Barta bounds for the 6fσ level of ClH¹⁷⁺ at R = 1.5

An electron in ℝ³ has H = −½Δ − 17/r_A − 1/r_B in atomic units, with A and B fixed 1.5 apart. With ξ = (r_A+r_B)/1.5 and η = (r_B−r_A)/1.5, 6fσ is f(ξ)g(η), where f has 2 nodes and g has 3 nodes. We enclose its energy E without any integral.

Bounds are rounded outwards (lower ones down, upper ones up). Gaps come from the printed bounds.

For E = −(8/9)p², 2r_Ar_B(H−E) acts on fg as the sum of
X = −(ξ²−1)∂² − 2ξ∂ + p²(ξ²−1) − 27ξ and Y = −(1−η²)∂² + 2η∂ + p²(1−η²) − 24η.
X's third eigenvalue α and Y's fourth β grow with p and cancel at 6fσ, so α + β ≥ 0 at some p proves E ≥ −(8/9)p². Barta's inequality, applied between the nodes, keeps them within the ranges of Xf/f and Yg/g for trial functions with the right numbers of nodes. These ratios have poles unless Xf and Yg vanish at the nodes.

From below, take p = 2.27, t = (ξ−1)/(ξ+1) in [0,1), and f = (ξ+1)^(4.9472) e^(−2.27ξ)h(t). Then Xf/f has the term (4.54×5.9472 − 27)ξ ≥ 0.000288, and the rest is −27.4075 − 24.4748t − [t(1−t)²h″ + (1 − 1.1856t − 8.8944t²)h′]/h. Put h = (t−0.1551)(t−0.4354)exp(∫v dt) with v ≈ 0.8951 − 0.3015t, which makes Xf vanish at 0.1551 and 0.4354. That makes the rest
−19.5584 − 1.0964t + 3.5065t² − 3.1461t³ + 0.7217t⁴ − 0.0909t⁵,
whose turning and end values are −19.5584 at t = 0, −19.6618 at 0.21, −19.5279 at 0.73 and −19.6636 at 1. Adding the ξ term's 0.000288, α ≥ −19.664.
Put g = (η−0.0721)(η−0.6448)(η−0.9343)exp(∫v dη) with v = ℓ + (η−0.0721)(η−0.6448)(η−0.9343)(−0.1308), where ℓ ≈ 3.0013 − 0.3204η + 0.0411η² has the least degree that makes Yg vanish at 0.0721, 0.6448 and 0.9343. Then Yg/g = 5.1529 − 24η − 5.1529η² − (1−η²)(8.6279 − 1.9762η + 1.3249η² − 0.9995η³ + 0.1744η⁴ − 0.0672η⁵ + 0.0171η⁶) + 2η(3.0070 − 0.4141η + 0.2570η² − 0.1308η³) − (−23.1456 − 15.9457η + 1.1893η² − 1.1103η³ + 0.7848η⁴), the last bracket coming from differentiating the factor (η−0.0721)(η−0.6448)(η−0.9343). That is
19.6706 − 0.0641η + 0.1326η² + 0.6476η³ + 0.1041η⁴ − 0.9323η⁵ + 0.1573η⁶ − 0.0672η⁷ + 0.0171η⁸,
whose turning and end values are 20.4976 at η = −1, 19.6659 at 0.13, 19.8039 at 0.78 and 19.6657 at 1. So β ≥ 19.665, α + β ≥ 0.001, and E ≥ −(8/9)(2.27)² ≥ −4.581. Here and below, coefficients are shown rounded, but each step and value uses the exact ones.

From above, take p = 2.255, and f = (ξ+1)^(4.9866) e^(−2.255ξ)h(t). Then Xf/f has the term (4.51×5.9866 − 27)ξ ≤ −0.000434, and the rest is −27.4762 − 24.8662t − [t(1−t)²h″ + (1 − 1.0468t − 8.9732t²)h′]/h. Put h = (t−0.15959)(t−0.43997)exp(∫v dt) with v ≈ 0.9498 − 0.4026t, which makes Xf vanish at 0.15959 and 0.43997. That makes the rest
−19.8870 − 0.7421t + 3.3277t² − 4.1930t³ + 1.0888t⁴ − 0.1621t⁵,
whose turning and end values are −19.8870 at t = 0, −19.9371 at 0.15, −19.8865 at 0.48 and −20.5676 at 1. Adding the ξ term's −0.000434, α ≤ −19.886.
Put g = (η−0.0715)(η−0.6448)(η−0.9342)exp(∫v dη) with v = ℓ + (η−0.0715)(η−0.6448)(η−0.9342)(−0.2744), where ℓ ≈ 2.9938 − 0.2568η − 0.0324η² has the least degree that makes Yg vanish at 0.0715, 0.6448 and 0.9342. Then Yg/g = 5.0850 − 24η − 5.0850η² − (1−η²)(8.5809 − 1.8823η + 1.9099η² − 2.0305η³ + 0.4255η⁴ − 0.2308η⁵ + 0.0753η⁶) + 2η(3.0056 − 0.4530η + 0.4205η² − 0.2744η³) − (−23.1882 − 15.4143η + 0.3936η² − 1.6173η³ + 1.6464η⁴)
= 19.6923 − 0.6921η + 0.2863η² + 2.6066η³ − 0.7108η⁴ − 1.7997η⁵ + 0.3502η⁶ − 0.2308η⁷ + 0.0753η⁸,
whose turning and end values are 19.8093 at η = −1, 19.5391 at −0.83, 19.8576 at −0.34, 19.5707 at 0.29, 19.8316 at 0.80 and 19.5772 at 1. So β ≤ 19.858, α + β ≤ −0.028, and E ≤ −(8/9)(2.255)² ≤ −4.520.

At p = 2.27, α's floor −19.664 becomes −20.95 with the node 0.1551 at 0.1451, −31.08 with the node 0.1551 at 0.1651, −36.71 with the node 0.4354 at 0.4254 and −21.08 with the node 0.4354 at 0.4454. At p = 2.27, β's floor 19.665 becomes 15.26 with the node 0.0721 at 0.0221, 9.48 with the node 0.0721 at 0.1221, −38.43 with the node 0.6448 at 0.5948, −59.65 with the node 0.6448 at 0.6948, −351.60 with the node 0.9343 at 0.8843, −4143.35 with the node 0.9343 at 0.9843 and 19.33 without the coefficient −0.1308. Without (ξ+1)^(4.9472), Xf/f would fall like −22.46ξ and give no bound.

Tuning p, the nodes and the polynomials in the two exponents, of the listed degrees in t and η, gives these bounds on E. It starts from a fit to the finite-difference results below. The slack is how far the floors lie under α and β at the true p.
degrees | lower | upper | gap/(−E) | slack under α, β | time
2, 3 | −4.59 | −4.48 | 2.4% | 0.07, 0.1 | 0.1 s
2, 4 | −4.574 | −4.527 | 1.0% | 0.07, 0.06 | 0.1 s
3, 5 | −4.558 | −4.544 | 0.31% | 0.002, 0.03 | 0.1 s
3, 6 | −4.5548 | −4.5489 | 0.13% | 0.002, 0.009 | 0.1 s
4, 7 | −4.5535 | −4.5516 | 0.042% | 0.0007, 0.003 | 0.1 s
5, 9 | −4.55290 | −4.55264 | 0.0057% | 2×10⁻⁵, 0.0007 | 0.2 s
6, 11 | −4.552793 | −4.552758 | 0.00077% | 5×10⁻⁶, 9×10⁻⁵ | 0.2 s

Finite differences, uncertified, give E ≈ −4.55278 and α = −β ≈ −19.74, with f vanishing at t ≈ 0.157 and 0.437 and g vanishing at η ≈ 0.073, 0.645 and 0.934.